Temple's inequality for a Hulthén potential with exponential terms

(a) A particle in three dimensions has H = −∇² + V with V = −2/(e^r − 1) − 2e^(−r) (ħ²/2m = 1). E₀ is its lowest energy. Enclose E₀ from the mean and variance of H in simple states, with a proved bound on the next level.
(b) As in (a), with V = −2/(e^r − 1) − 16e^(−r).

Bounds are rounded outwards (lower ones down, upper ones up), and energy variances are rounded up. Gaps and percentages come from the rounded numbers as printed.

(a) The ground state has no node, so work among s states. On u = rψ, with u(0) = 0, H acts as −u″ + Vu. Put z = 1 − e^(−r) ∈ (0, 1), so that z′ = 1 − z and V = 2z − 2/z.

Let E₁ be the bottom of the rest of the spectrum in this sector. The Hulthén potential V₀ = −4/z has levels eₙ = −(4 + (n + 1)²)²/(2n + 2)² while (n + 1)² < 4, and a continuum from −4. Since
  z(V − V₀ − 4) = 2 − 4z + 2z² = 2(1 − z)² ≥ 0
min–max gives E₁ ≥ −4 + 4 = 0.

If E₁ ≥ ρ, then (H − E₀)(H − ρ) ≥ 0, so a state of mean energy η < ρ and variance σ² gives Temple's bounds η − σ²/(ρ − η) ≤ E₀ ≤ η. Take ρ = 0.

For u = φ = z e^(−2r/3), (H + 25/9)u = (1/(3z) + 2z)φ. Averaging over the normalized φ², ⟨zⁿ⁺¹⟩/⟨zⁿ⟩ = 3(n + 3)/(3n + 13), so ⟨1/z²⟩ = 35/9, ⟨1/z⟩ = 5/3, ⟨z⟩ = 9/13 and ⟨z²⟩ = 27/52. Then
  (u, (H + 25/9)u) = ⟨1/(3z) + 2z⟩ = 5/9 + 18/13 = 227/117
  ‖(H + 25/9)u‖² = ⟨1/(9z²) + 4/3 + 4z²⟩ = 35/81 + 4/3 + 27/13 = 4046/1053
so η = −25/9 + 227/117 = −98/117 and σ² = 4046/1053 − (227/117)² < 0.0781. Thus E₀ ≥ −98/117 − 0.0781/(98/117) > −0.931.

So −0.931 ≤ E₀ ≤ −0.837, a gap of 11% of the binding energy. Numerically (uncertified) E₀ ≈ −0.8631. On the same scale the lower bound misses it by 7.9%, and the upper by 3.0%. By Eckart's inequality this state has a squared overlap of at least (ρ − η)/(ρ − E₀) ≥ (98/117)/(0.931) ≥ 0.89 with the true one.

(b) Put z = 1 − e^(−r) ∈ (0, 1), so that z′ = 1 − z and V = −2/z − 14 + 16z.

The Hulthén potential V₀ = −9/z has levels eₙ = −(9 + (n + 1)²)²/(2n + 2)² while (n + 1)² < 9, and a continuum from −9. Since
  z(V − V₀ − 7) = 7 − 21z + 16z² = 16(z − 21/32)² + 7/64 ≥ 0
min–max gives E₁ ≥ −169/16 + 7 = −57/16.

Take ρ = −57/16.

For u = φ = z e^(−r), (H + 18)u = (1/z + 16z)φ. Averaging over the normalized φ², ⟨zⁿ⁺¹⟩/⟨zⁿ⟩ = (n + 3)/(n + 5), so ⟨1/z²⟩ = 6, ⟨1/z⟩ = 2, ⟨z⟩ = 3/5 and ⟨z²⟩ = 2/5. Then
  (u, (H + 18)u) = ⟨1/z + 16z⟩ = 2 + 48/5 = 58/5
  ‖(H + 18)u‖² = ⟨1/z² + 32 + 256z²⟩ = 6 + 32 + 512/5 = 702/5
so η = −18 + 58/5 = −32/5 and σ² = 702/5 − (58/5)² = 146/25. Thus E₀ ≥ −32/5 − (146/25)/(−57/16 + 32/5) = −1920/227 > −8.45815.

For u = (1 + 2z + 5z²/3)φ with φ = z e^(−5r/2), (H + 7)u = (−5/4 + 49z/6 − 361z²/12 + 80z³/3)φ. Averaging over the normalized φ², ⟨zⁿ⁺¹⟩/⟨zⁿ⟩ = (n + 3)/(n + 8), so ⟨z⟩ = 3/8, ⟨z²⟩ = 1/6, ⟨z³⟩ = 1/12, ⟨z⁴⟩ = 1/22, ⟨z⁵⟩ = 7/264 and ⟨z⁶⟩ = 7/429. Then
  ‖u‖² = ⟨1 + 4z + 22z²/3 + 20z³/3 + 25z⁴/9⟩ = 1 + 3/2 + 11/9 + 5/9 + 25/198 = 436/99
  (u, (H + 7)u) = ⟨−5/4 + 17z/3 − 95z²/6 − 179z³/9 + 115z⁴/36 + 400z⁵/9⟩ = −5/4 + 17/8 − 95/36 − 179/108 + 115/792 + 350/297 = −623/297
  ‖(H + 7)u‖² = ⟨25/16 − 245z/12 + 10217z²/72 − 20089z³/36 + 21449z⁴/16 − 14440z⁵/9 + 6400z⁶/9⟩ = 25/16 − 245/32 + 10217/432 − 20089/432 + 21449/352 − 12635/297 + 44800/3861 = 16219/15444
so η = −7 + (−623/297)/(436/99) = −9779/1308 and σ² = (16219/15444)/(436/99) − (623/1308)² < 0.0116. Thus E₀ ≥ −9779/1308 − 0.0116/(−57/16 + 9779/1308) > −7.47927.

So −7.47927 ≤ E₀ ≤ −7.47629, a gap of 0.040% of the binding energy. Numerically (uncertified) E₀ ≈ −7.477677. On the same scale the lower bounds −8.45815 and −7.47927 miss it by 13% and 0.021%, and the upper bounds −6.40000 and −7.47629 by 14% and 0.019%. By Eckart's inequality the last state has a squared overlap of at least (ρ − η)/(ρ − E₀) ≥ (20477/5232)/(−57/16 + 7.47927) ≥ 0.99924 with the true one.